28 spin-polarized electrons in a two-dimensional parabolic dot

N = 28 spin-polarized electrons have H = Σ½(pᵢ² + rᵢ²) + ΣV(rᵢⱼ) on ℝ², in oscillator units, with V = 0.25/r for each of 378 pair distances r. The ratio of the oscillator length to the effective Bohr radius is thus 0.25. E is the ground-state energy.

Bounds are rounded outwards (lower ones down, upper ones up), and the constants in the tangent and Onsager bounds in the safe direction. Gaps come from the printed numbers.

Filling shells gives 1 × 1 + 2 × 2 + 3 × 3 + 4 × 4 + 5 × 5 + 6 × 6 + 7 × 7 = 140 for V = 0, of which 139 is internal. Keeping fractions x of the internal kinetic energy and y of the trap leaves 139√(xy).

Tangent: convexity in r² gives 1/r ≥ 3/(2 × 3.35) − r²/(2 × 3.35³). Over 378 pairs that uses 28 × 0.25/3.35³ ≤ 0.18620 of the trap, so E ≥ 1 + 139√0.81380 + 141.75/3.35, at least 168.70.

Pairs: give them 0.005 of the kinetic energy and 0.19 of the trap, as 0.01p²/28 + 0.19r²/56 + 0.25/r each. Its levels are certified to be at least 0.1146 in odd states. So E ≥ 1 + 139√(0.995 × 0.81) + 378 × 0.1146 ≥ 169.10. Giving them everything, as Hall and Post do, yields 105.93.

Onsager: centre a countercharge 28 on the centre of mass, ρ = 0, with surface density ∝ √(4.25² − ρ²). In the plane its potential is at least 21π(1 − ρ²/36.125)/4.25, and its self-energy is 235.2π/4.25. Spreading each electron on a sphere of radius 4.25/√84 costs at most √84/4.25. As field energy is positive, ΣV + 0.21486 × ½Σρᵢ² ≥ 0.25 × (260.789 − 60.383) up to rounding, so E ≥ 1 + 139√0.78514 + 50.101, at least 174.26.

From above, take the closed-shell determinant at internal frequency Ω. By relative quanta q, with 1/r in units of √(πΩ/2):
q | pairs | ⟨1/r⟩ | product
1 | 24311/256 | 1/2 | 47.482
3 | 27139/256 | 3/8 | 39.754
5 | 10983/128 | 5/16 | 26.814
7 | 7119/128 | 35/128 | 15.208
9 | 7035/256 | 63/256 | 6.763
11 | 2079/256 | 231/1024 | 1.832
The sum is 137.853, so the energy is 1 + 69.5(Ω + 1/Ω) + 43.193√Ω, and Ω = 0.87 gives E ≤ 181.64.

Relative to the shift 181.64 − 140, the gaps are 31% for the tangent, 30% for pairs and 18% for Onsager, so 174.26 ≤ E ≤ 181.64.

For other N:
N | free | tangent point | tangent bound | radius | Onsager | Ω | upper
14 | 50 | 2.85 | 58.11 | 3.75 | 58.42 | 0.89 | 61.34
27 | 133 | 3.35 | 159.85 | 4.25 | 164.86 | 0.87 | 171.90
29 | 148 | 3.4 | 178.53 | 4.3 | 184.65 | 0.86 | 192.39
56 | 396 | 4.05 | 494.51 | 4.95 | 525.28 | 0.84 | 543.51